A one-dimensional cluster A₂BC with contact forces

The real line holds two bosons A of mass 2, one particle B of mass 1 and one particle C of mass 1. H = Σpᵢ²/2mᵢ + Σgᵢⱼδ(xᵢ − xⱼ) over six pairs (ħ = 1), where g(AA) = 2, g(AB) = 0, g(AC) = −3 and g(BC) = −4. Is A₂BC stable, and where is the bottom E of its spectrum?

Decimal bounds, including those on the margin of stability, are rounded outwards (lower ones down, upper ones up). Percentages come from the printed bounds.

A pair of reduced mass μ has the cusp exp(−κ|x|), with κ = −μg: κ(AA) = −2 × 1 = −2, κ(AB) = 0 × 2/3 = 0, κ(AC) = 3 × 2/3 = 2 and κ(BC) = 4 × 1/2 = 2. So AC is bound at −½ × 2 × 3 = −3 and BC is bound at −½ × 2 × 4 = −4.

Hall–Post: the internal kinetic energy is the sum of the pairs' relative ones with weights (mᵢ + mⱼ)/6, and each weight divides that pair's energy. Dropping the AA repulsion leaves E ≥ −2 × 3/(1/2) − 4/(1/3) = −24.

Barta: E is at least the least Hψ/ψ of any positive ψ. The product ψ of the six cusps cancels every δ, and decays in each gap at the rate a = Σκ of the pairs spanning it. With vᵢ = −∂ᵢ ln ψ/mᵢ, the six orderings up to reflection have
ordering | a | v | Hψ/ψ = −Σ½mv²
AABC | 0, 4, 6 | 0, −2, −2, 6 | −4 − 2 − 18 = −24
AACB | 0, 4, 2 | 0, −2, 2, 2 | −4 − 2 − 2 = −8
ABAC | 0, 2, 6 | 0, −2, −2, 6 | −2 − 4 − 18 = −24
ABCA | 0, 2, 0 | 0, −2, 2, 0 | −2 − 2 = −4
ACAB | 0, 2, 2 | 0, −2, 0, 2 | −2 − 2 = −4
BAAC | 2, 2, 6 | −2, 0, −2, 6 | −2 − 4 − 18 = −24
The least value, in AABC, ABAC and BAAC, proves E ≥ −24. The rate between A and ABC is 0, so ψ is not normalizable and is no trial state.

The v need not be a gradient. Squaring ∂ᵢ + mᵢvᵢ proves E ≥ −max Σ½mv² whenever the separation speeds of two neighbours, before and after their exchange, add up to at least −2g: −4 for AA, 0 for AB, 6 for AC and 8 for BC. The optimum rounds to this, with v reversed and negated in mirror images.
ordering | v | Σ½mv²
AABC | 0, −1.17, −1.67, 3.99 | 10.7234
AACB | −0.11, −2.11, 1.04, 3.38 | 10.7172
ABAC | −0.39, −1.46, −0.96, 4.15 | 10.75075
ABCA | −1.3, −2.79, 1.21, 2.1 | 10.7241
ACAB | −1.97, −1.53, 1.32, 2.81 | 10.7418
BAAC | −0.82, 0.25, −1.75, 3.81 | 10.71925
In AACB, for instance, AA has 2 × (−2) = −4, AC has 3.15 + 2.85 = 6 with ACAB and CB has 2.34 + 5.66 = 8 with AABC. Hence E ≥ −10.75075.

For an upper bound, let the rate in a gap depend freely on the two groups that it separates: a = 1.9 for A–ABC, 2.7 for B–A₂C, 4.9 for C–A₂B, 4.2 for A₂–BC and 3.6 for AB–AC.
ordering | probability | v | Σ½mv² | contacts Σga
AABC | 0.1007 | −0.95, −1.15, −0.7, 4.9 | 14.48 | 3.8 − 19.6 = −15.8
AACB | 0.1828 | −0.95, −1.15, 1.5, 2.7 | 6.995 | 3.8 − 12.6 − 10.8 = −19.6
ABAC | 0.1175 | −0.95, −1.7, −0.65, 4.9 | 14.78 | −14.7
ABCA | 0.3030 | −0.95, −1.7, 1.7, 0.95 | 4.695 | −14.4 − 5.7 = −20.1
ACAB | 0.2133 | −0.95, −1.7, 0.45, 2.7 | 6.195 | −5.7 − 10.8 = −16.5
BAAC | 0.0827 | −2.7, −0.45, −0.65, 4.9 | 16.28 | 7.2 − 14.7 = −7.5
The unrounded entries give E ≤ −8.5690, and sums of 3, 8 and 24 such functions, with identical particles told apart and then symmetrized, give −8.9438, −9.0544 and −9.1267 (1.3 s).

Against E ≤ −9.1267, relative gaps are 163% for Hall–Post, 163% for Barta and 18% for the unrounded v, whose bound is −10.7291 (20 ms). Dropping the AA repulsion lowers that to −11.963. Uncertified, the optimum's multipliers (and the trial state) give probability 0.167 (0.255) to ABCA, 0.154 (0.204) to ACAB and 0.190 (0.187) to AACB, the trial state's three likeliest orderings, while ⟨δ⟩ is 0.09 (0.66) for AA, 0.94 (1.17) for AB, 2.15 (1.85) for AC and 2.19 (2.12) for BC.

The same bound on the fragments gives thresholds of at least −7.6950 for A + ABC, at least −6.0510 for B + A₂C, −4 for A₂ + BC, −3 for AB + AC and 0 for C + A₂B. So A₂BC is stable, by at least 1.4317, or about 16% of |E|.